Bounds on the spin states of a linear σ bridge between a t₂g² ion with an empty e_g orbital and an e_g¹ ion

The cluster has seven orbitals and five electrons, with model parameters in eV:
- ion A: orbitals xz, yz, xy and z² at ε = −1.2, with z² raised by 1; U = 4, J = 0.8
- ligand L: orbital z at ε = −4; U = 4
- ion B: orbitals z² and x²−y² at ε = 1.4, with x²−y² raised by 1; U = 4, J = 0.8
Each atom has Σ εᵢnᵢ + U Σ nᵢ↑nᵢ↓, plus Kanamori's (U − 5J/2)nᵢnⱼ − 2J Sᵢ·Sⱼ + J(c†ᵢ↑c†ᵢ↓cⱼ↓cⱼ↑ + h.c.) for each pair of its orbitals. The hopping −t Σσ (c†ᵢσ cⱼσ + h.c.) has t = 0.8 for A(z²)–L(z) and B(z²)–L(z).

E(S) is this finite model's lowest energy with total spin S, measured from −3.4 eV, the rounded minimum without hopping. Which spin is lowest, and how much of the Hilbert space does a proof need?

Bounds are rounded outwards (lower ones down, upper ones up, after a tiny safety margin that can shift even round values). Unless stated otherwise, differences and percentages come from the printed numbers.

Write n(s) for an atom with n electrons and spin s. The atomic multiplets used below are
- A: 2(1) at −0.8; 2(0) at 0.8; 3(3/2) at 2.2; 3(1/2) at 4.6; 4(1) at 11.081
- L: 0(0) at 0; 1(1/2) at −4; 2(0) at −4
- B: 0(0) at 0; 1(1/2) at 1.4; 2(0) at 6.519 and 9.081

Sort the states of spin S into classes by the multiplet on each atom. If a state's parts have lengths xₖ, then ⟨H⟩ ≥ Σ fₖxₖ² − 2Σ τₖₗxₖxₗ, where fₖ is class k's atomic energy and τₖₗ, for l < k, is the norm of the hopping between two classes. So this comparison matrix's lowest eigenvalue bounds E(S) from below. H also conserves the parity of the electron count in each of {A(z²), L(z), B(z²)}, A(xz), A(yz), A(xy) and B(x²−y²), so each parity sector can have its own matrix, and E(S) is at least the least of their bounds. Numerically a lowest state lies in (odd, odd, even, odd, even) for S = 1/2 and (odd, even, odd, odd, even) for S = 3/2. There the matrix has 22 classes for S = 1/2 and 14 classes for S = 3/2, of which the table lists the main ones.

class | A L B | f | τ to earlier rows, S = 1/2 | τ to earlier rows, S = 3/2 | x² at the bound, S = 3/2 | true weight
1 | 2(1) 2(0) 1(1/2) | 0 | – | – | 0.839 | 0.875
2 | 2(0) 2(0) 1(1/2) | 1.6 | – | no such state | – | –
3 | 3(3/2) 2(0) 0(0) | 1.6 | no such state | – | 0.031 | 0.013
4 | 3(3/2) 1(1/2) 1(1/2) | 3 | 0.924 to 1 | 0.924 to 1, 1.13 to 3 | 0.100 | 0.082
5 | 3(1/2) 2(0) 0(0) | 4 | – | no such state | – | –
6 | 2(1) 1(1/2) 2(0) | 5.119 | 0.755 to 1 | 0.755 to 1 | 0.016 | 0.017
7 | 3(1/2) 1(1/2) 1(1/2) | 5.4 | 0.653 to 1, 1.13 to 2, 1.13 to 5 | 0.653 to 1 | 0.011 | 0.011
8 | 2(0) 1(1/2) 2(0) | 6.719 | 0.755 to 2 | no such state | – | –
9 | 2(1) 1(1/2) 2(0) | 7.681 | 0.265 to 1 | 0.265 to 1 | 0.001 | 0.001
10 | 4(1) 1(1/2) 0(0) | 10.481 | 0.755 to 5 | 0.755 to 3 | 0.0002 | 0.00009
11 | 3(3/2) 0(0) 2(0) | 12.119 | no such state | 1.07 to 4, 0.800 to 6 | 0.001 | 0.0006
12 | 3(1/2) 0(0) 2(0) | 14.519 | 0.800 to 6, 1.07 to 7, 0.800 to 8 | no such state | – | –
13 | 3(3/2) 0(0) 2(0) | 14.681 | no such state | 0.374 to 4, 0.800 to 9 | 0.00009 | 0.00004
14 | 4(1) 0(0) 1(1/2) | 15.881 | 0.872 to 4, 0.616 to 7, 0.800 to 10 | 0.872 to 4, 0.616 to 7, 0.800 to 10 | 0.0005 | 0.0004
the rest | … | … | … | … | 0.0001 | 0.00009

With their entries unrounded, the whole matrices' lowest eigenvalues are at least −0.459 and −0.507. Next, keep all states below a cut in f. Alone they give an upper bound. Keeping their coupling to the rest, whose own block is replaced by floors from its comparison matrix, gives a lower bound. For S = 3/2 the cuts keep 4, 18, 81, 126 and 205 of 224 states. The last row is a verified diagonalization, and the others took 1.8 s in all.

method | E(1/2) | E(3/2)
classes by charge alone | ≥ −0.876 | ≥ −1.012
classes by multiplet | ≥ −0.459 | ≥ −0.507
classes by multiplet and parity | ≥ −0.459 | ≥ −0.507
cut at 1 eV | [−0.459, 0.001] | [−0.507, 0.001]
cut at 3 eV | [−0.459, 0.001] | [−0.507, −0.030]
cut at 6 eV | [−0.456, −0.427] | [−0.488, −0.443]
cut at 10 eV | [−0.445, −0.435] | [−0.468, −0.451]
cut at 16 eV | [−0.445, −0.444] | [−0.468, −0.467]
all states | [−0.4450, −0.4449] | [−0.4676, −0.4675]

For S = 3/2 the multiplet bound in the sector shown misses the last row's upper end by 0.0395 eV, or 8.4% of |E(3/2)|, which measures the gain from hopping. Making the true state's couplings between classes all negative accounts for 0.5% of the unrounded slack; that part is interference around loops of classes. The ground state is a quartet, as the same diagonalization puts the spins not shown at or above 1.92 eV, and the doublet is 22.5 to 22.7 meV higher. Given its upper bound, the rows down to classes by multiplet already exclude the other spin shown.

With every hopping scaled, the bound by multiplet and parity and a numerical eigenvector give these brackets.

factor | E(1/2) | E(3/2) | width/|E(3/2)|
0.25 | [−0.03012, −0.03005] | [−0.03040, −0.03017] | 0.76%
0.5 | [−0.11904, −0.11814] | [−0.1232, −0.1198] | 2.8%
1.5 | [−0.990, −0.927] | [−1.136, −1.010] | 12%
2 | [−1.698, −1.521] | [−1.936, −1.775] | 9.1%